Quantum bond vibrations in a C₁₆H₁₂ skeleton with one four-membered ring and two six-membered rings

In a Su–Schrieffer–Heeger model without Coulomb terms, 16 π electrons in all, each of spin ½, move on 16 carbon atoms, bonded along 1–2–3–4–5–6–7–8–9–10–11–12–5, 6–9, 7–16–15–14–13–8. The one-electron matrix h has −t on each of the 18 bonds, and each t is the coordinate of its own untruncated oscillator, with the potential (t − 1)²/κ and the quantum ω. In units of an unstrained bond's hopping, κ = 0.4 and ω = 0.1. Enclose the ground energy E, counted from the free oscillators' zero-point energy.

Bounds are rounded outwards (lower ones down, upper ones up), and both terms of a bond's energy are rounded so as to lower it. The tables' gaps come from the printed numbers.

At t = 1, det(x + h) = (x − 1)(x + 1)(x¹⁴ − 17x¹² + 109x¹⁰ − 338x⁸ + 531x⁶ − 394x⁴ + 108x² − 9). The occupied Hückel levels are −2.564, −1.939, −1.650, −1.354, −1.294, −1.000, −0.536, −0.389, which give −21.452. A Lewis structure that doubles 1–2, 3–4, 5–12, 6–9, 7–16, 8–13, 10–11, 14–15, at t = 1.4, gives E ≤ −8·2.4 = −19.2.

At any geometry the electrons' energy is at least −tr|X|, with X = h − μ, and tr|X| ≤ tr(A + XA⁻¹X)/2 for every matrix A > 0. That is quadratic in the t's, so H lies above a set of softened harmonic oscillators. For μ = 0 and a diagonal A, each atom adds −A/2. A bond gains −ct², with c the mean of 1/A on its two atoms, and its ground energy is −c/(1 − κc) + (ω/2)(√(1 − κc) − 1).
A = 1.9, as in McClelland's bound, gives E ≥ −16·0.95 − 18(0.6667 + 0.0056) = −27.3014. Better, take A = 1.4 on the one atom with one bond, 1.8 on the ten atoms with two bonds and 2.2 on the five atoms with three bonds:
one bond of type 1–2: c = 40/63, 1 − κc = 47/63, energy −0.8511 − 0.0069
seven bonds of type 2–2: c = 5/9, 1 − κc = 7/9, energy −0.7143 − 0.006
five bonds of type 2–3: c = 50/99, 1 − κc = 79/99, energy −0.633 − 0.0054
five bonds of type 3–3: c = 5/11, 1 − κc = 9/11, energy −0.5556 − 0.0048
So E ≥ −(1·1.4 + 10·1.8 + 5·2.2)/2 − 1·0.858 − 7·0.7203 − 5·0.6384 − 5·0.5604 = −27.0941.

From above, relaxing the bonds to t = 1 + κp, with p the bond order, moves the levels to −3.10, −2.42, −2.09, −1.67, −1.60, −1.26, −0.75, −0.59, at an elastic cost of 2.764. From the unrounded levels, that determinant gives E ≤ −24.194, and mixing in states with one phonon and one electron–hole pair gives E ≤ −24.231 (30 ms). The unrounded levels' HOMO–LUMO gap goes from 0.779 to 1.180. The tables give upper minus lower bound relative to the upper bound's gain over Hückel, here 2.779. The choice A = |X|, with μ at the Fermi level, makes the inequality exact at one geometry. At the relaxed one its diagonal is 1.23, 1.72, 1.61, 1.59, 1.95, 1.78, 1.85, 1.84, 1.84, 1.64, 1.67, 1.61, 1.66, 1.66, 1.66, 1.65. The first two rows are worked above, and each later bound is a separate certificate with a full matrix A.
A | E ≥ | gap
a number | −27.3014 | 110%
by number of bonds | −27.0941 | 103%
|X| with every t ≈ 1.24 | −24.464 | 8.4%
|X| at the relaxed geometry | −24.349 | 4.2%
optimized (6 ms) | −24.348 | 4.2%

At the relaxed geometry the comparison potential touches the true one and is convex, so for classical nuclei that geometry is the global minimum (to 10⁻⁶ in energy). The optimized A leaves frequencies of 0.73 to 0.91 times ω. Against the determinant it loses 0.154, 0.84% of that in the potential's minimum and 99.16% in zero-point energy, while the phonon admixture gains 0.037. Uncertified:
bonds | Hückel p | relaxed t | mean t in the lower bound
1–2 | 0.87 | 1.36 | 1.36
2–3 | 0.48 | 1.17 | 1.17
3–4 | 0.80 | 1.33 | 1.33
4–5 | 0.45 | 1.16 | 1.16
5–6 | 0.61 | 1.25 | 1.25
5–12 | 0.55 | 1.22 | 1.22
6–7 | 0.28 | 1.10 | 1.10
6–9 | 0.57 | 1.23 | 1.23
7–8 | 0.56 | 1.23 | 1.22
7–16, 8–13, 9–10 | 0.68 | 1.28 | 1.27
8–9 | 0.26 | 1.09 | 1.10
10–11 | 0.61 | 1.24 | 1.24
11–12 | 0.71 | 1.29 | 1.28
13–14, 15–16 | 0.62 | 1.25 | 1.25
14–15 | 0.69 | 1.28 | 1.28

one change | range of relaxed t | E ≥, relaxed A | E ≥, optimized A | E ≤ | gap
ω = 0.03 | as above | −24.241 | −24.241 | −24.205 | 1.3%
ω = 0.3 | as above | −24.656 | −24.645 | −24.295 | 12%
ω = 0.5 | as above | −24.964 | −24.934 | −24.350 | 20%
ω = 1 | as above | −25.733 | −25.624 | −24.458 | 39%
κ = 0.1 | 1.03 to 1.09 | −22.178 | −22.178 | −22.144 | 4.9%
κ = 0.2 | 1.05 to 1.18 | −22.903 | −22.902 | −22.838 | 4.6%
κ = 0.3 | 1.07 to 1.27 | −23.626 | −23.625 | −23.534 | 4.4%
κ = 1.2 | 1.22 to 2.13 | −30.133 | −30.130 | −29.864 | 3.2%
κ = 1.5 | 1.26 to 2.43 | −32.310 | −32.306 | −31.999 | 2.9%